Ising model on the stuffed kagome lattice, with J₁, J₁′, J₂′ and J₃′

The infinite stuffed kagome lattice consists of the integer points (x, y), of type A where x and y are both even and B elsewhere, with metric R² = x² + xy + y². Each site has a spin σ = ±1, and H = Σ J σᵢσⱼ, counting each pair once, with couplings labelled by symmetry class.

class | R² | example | pairs per site
1 | 1 | (0,0) to (1,0), A–B | 3/2
1′ | 1 | (1,0) to (0,1), B–B | 3/2
2′ | 3 | (−1,0) to (0,1), B–B | 3/2
3′ | 4 | (0,0) to (2,0), A–A | 3/4

Bound the ground-state energy per site, E₀, for (J₁, J₁′, J₂′, J₃′) = (−10, 6, −1, 1), (3, 1, 1, 1), (−8, 6, −3, −8), (4, 1, −1, 4) and (3, 2, −1, −1).

With spatial averages C = ⟨σᵢσⱼ⟩, the energy per site is E = (3/2)J₁C₁ + (3/2)J₁′C₁′ + (3/2)J₂′C₂′ + (3/4)J₃′C₃′. An inequality that holds in every state of a small cluster can be averaged over all the cluster's symmetry images. That makes it a linear constraint on these moments in any configuration, periodic or not. Below, a, b, c, … are the values on a cluster's sites, in order, and brackets give the classes of their pairs. Each step adds a constraint that the last optimum violates, and minimizes E again. The steps were picked from a wider search, with the final certificate known.

For (−10, 6, −1, 1), E = −15C₁ + 9C₁′ − (3/2)C₂′ + (3/4)C₃′. Term by term, E ≥ −105/4 at the moments (C₁, C₁′, C₂′, C₃′) = (1, −1, 1, −1).
On the equilateral triangle a (0,0), b (1,0), c (0,1) [ab, ac in class 1; bc in 1′], ⟨(b+c−a)²⟩ = 3 − 4C₁ + 2C₁′ ≥ 1, as the sum is odd, so L₁ = 1 − 2C₁ + C₁′ ≥ 0. It was −2 at the last optimum; now linear programming gives E ≥ −45/4 at (0, −1, 1, −1).
On the equilateral triangle a (1,0), b (0,1), c (1,1) [all pairs in class 1′], (a+b+c)² ≥ 1 gives L₂ = 1 + 3C₁′ ≥ 0. It was −2; now E ≥ −41/4 at (1/3, −1/3, 1, −1).
On (0,0), (1,0), (2,0) [ab, bc in 1; ac in 3′], (a−b+c)² ≥ 1 gives L₃ = 1 − 2C₁ + C₃′ ≥ 0. It was −2/3; now E ≥ −39/4 at (1/3, −1/3, 1, −1/3).
The certificate is E + 39/4 = (27/4)L₁ + (3/4)L₂ + (3/4)L₃ + (3/2)(1 − C₂′), in which no term is negative. From above, a search of periodic cells suggests σ = −1 only at (0,0), (0,1), (3,1), (1,2), with periods (2,2), (−2,4) (12-site √3×√3 cell). Per cell 6 of 18, 12 of 18, 0 of 18 and 6 of 9 pairs are antiparallel, which matches the optimum, so E₀ = −39/4.
Relative to the ordering energy (a uniformly random configuration’s energy minus this one’s), 39/4, the gap went 169%, 15%, 5.1%, 0, and dropping one constraint reopens it to 92% (L₁), 15% (L₂) or 5.1% (L₃). For general couplings the multipliers are (−3J₁ − 3J₃′)/4 on L₁, (J₁ + 2J₁′ + J₃′)/4 on L₂, 3J₃′/4 on L₃ and −3J₂′/2 on (1 − C₂′). Varying J₂′ alone, the proof holds for J₂′ ≤ 0. Above 0 the structure is beaten by σ = −1 only at (0,0), (1,0), (0,1), (0,3), with periods (2,0), (−2,4) (8-site cell), with moments (1/3, −1/3, −1/3, −1/3).

For (3, 1, 1, 1), E = (9/2)C₁ + (3/2)C₁′ + (3/2)C₂′ + (3/4)C₃′. With L₁ to L₃, E ≥ −29/4 at (−1, −1/3, −1, −1).
On (−1,0), (0,0), (0,1) [ab, bc in 1; ac in 2′], (a+b+c)² ≥ 1 gives L₄ = 1 + 2C₁ + C₂′ ≥ 0. It was −2; now E ≥ −17/4 at (−1, −1/3, 1, −1).
On the sites of L₃, (a+b+c)² ≥ 1 gives L₅ = 1 + 2C₁ + C₃′ ≥ 0. It was −2; now E ≥ −11/4 at (−1, −1/3, 1, 1).
The certificate is E + 11/4 = (1/2)L₂ + (3/2)L₄ + (3/4)L₅. Take σ = −1 only at (0,0), (1,1), (1,2), (1,3), with periods (2,0), (−2,4) (8-site cell). Per cell 8 of 12, 8 of 12, 8 of 12 and 4 of 6 pairs are antiparallel, and the moments are (−1/3, −1/3, −1/3, −1/3), so E₀ = −11/4.
Relative to the ordering energy, 11/4, the gap went 164%, 55%, 0, and dropping one constraint reopens it to 36% (L₂), 109% (L₄) or 55% (L₅). The simpler choice of σ = −1 only where y ≡ 0 mod 2 (4-site cell) has moments (−1/3, −1/3, −1/3, 1), so the certificate's nonzero term is L₅ = 4/3, and it lies (3/4)·(4/3) = 1 above the lower bound.

For (−8, 6, −3, −8), E = −12C₁ + 9C₁′ − (9/2)C₂′ − 6C₃′. With L₁ to L₅, E ≥ −35/2 at (1/3, −1/3, 1, 1).
The certificate is E + 35/2 = 6L₁ + L₂ + (9/2)(1 − C₂′) + 6(1 − C₃′). Take σ = +1 only at (0,1), (3,1), (1,2), with periods (2,2), (−2,4) (12-site √3×√3 cell). Per cell 6 of 18, 12 of 18, 0 of 18 and 0 of 9 pairs are antiparallel, which matches the optimum, so E₀ = −35/2.
Relative to the ordering energy, 35/2, dropping one constraint reopens the gap to 46% (L₁) or 11% (L₂). As C₁ = 1/3 − (1/2)L₁ + (1/6)L₂, any configuration within ε of E₀ has 1/3 − (1/12)ε ≤ C₁ ≤ 1/3 + (1/6)ε.

For (4, 1, −1, 4), E = 6C₁ + (3/2)C₁′ − (3/2)C₂′ + 3C₃′. With L₁ to L₅, E ≥ −5 at (−1, −1/3, 1, 1).
The certificate is E + 5 = (1/2)L₂ + 3L₅ + (3/2)(1 − C₂′). Take σ = +1 only at (0,0), (2,0), (0,1), (3,1), (1,2), with periods (2,2), (−2,4) (12-site √3×√3 cell). Per cell 12 of 18, 12 of 18, 0 of 18 and 6 of 9 pairs are antiparallel, and the moments are (−1/3, −1/3, 1, −1/3), so E₀ = −5.
Relative to the ordering energy, 5, dropping one constraint reopens the gap to 20% (L₂) or 120% (L₅). In this structure (0,0) and its periodic copies can each change at no cost, and no two share a term, so the residual entropy is at least (1/12) ln 2 per site.

For (3, 2, −1, −1), E = (9/2)C₁ + 3C₁′ − (3/2)C₂′ − (3/4)C₃′. With L₁ to L₅, E ≥ −31/4 at (−1, −1/3, 1, 1).
On the sites of L₁, (a+b+c)² ≥ 1 gives L₆ = 1 + 2C₁ + C₁′ ≥ 0. It was −4/3; now E ≥ −19/4 at (−1/3, −1/3, 1, 1).
The certificate is E + 19/4 = (1/4)L₂ + (9/4)L₆ + (3/2)(1 − C₂′) + (3/4)(1 − C₃′). Take σ = −1 only at (1,0), (0,1), (2,1), (3,1), (1,2), (1,3), with periods (2,2), (−2,4) (12-site √3×√3 cell). Per cell 12 of 18, 12 of 18, 0 of 18 and 0 of 9 pairs are antiparallel, which matches the optimum, so E₀ = −19/4.
Relative to the ordering energy, 19/4, the gap went 63%, 0, and dropping one constraint reopens it to 11% (L₂) or 63% (L₆). For general couplings the multipliers are (2J₁′ − J₁)/4 on L₂, 3J₁/4 on L₆, −3J₂′/2 on (1 − C₂′) and −3J₃′/4 on (1 − C₃′). Varying J₃′ alone, the proof holds for J₃′ ≤ 0. Above 0 the structure is beaten by σ = +1 only at (0,0), (2,0), (0,1), (3,1), (1,2), with periods (2,2), (−2,4) (12-site √3×√3 cell), with moments (−1/3, −1/3, 1, −1/3).

The searches whose results were kept took 0.5 s.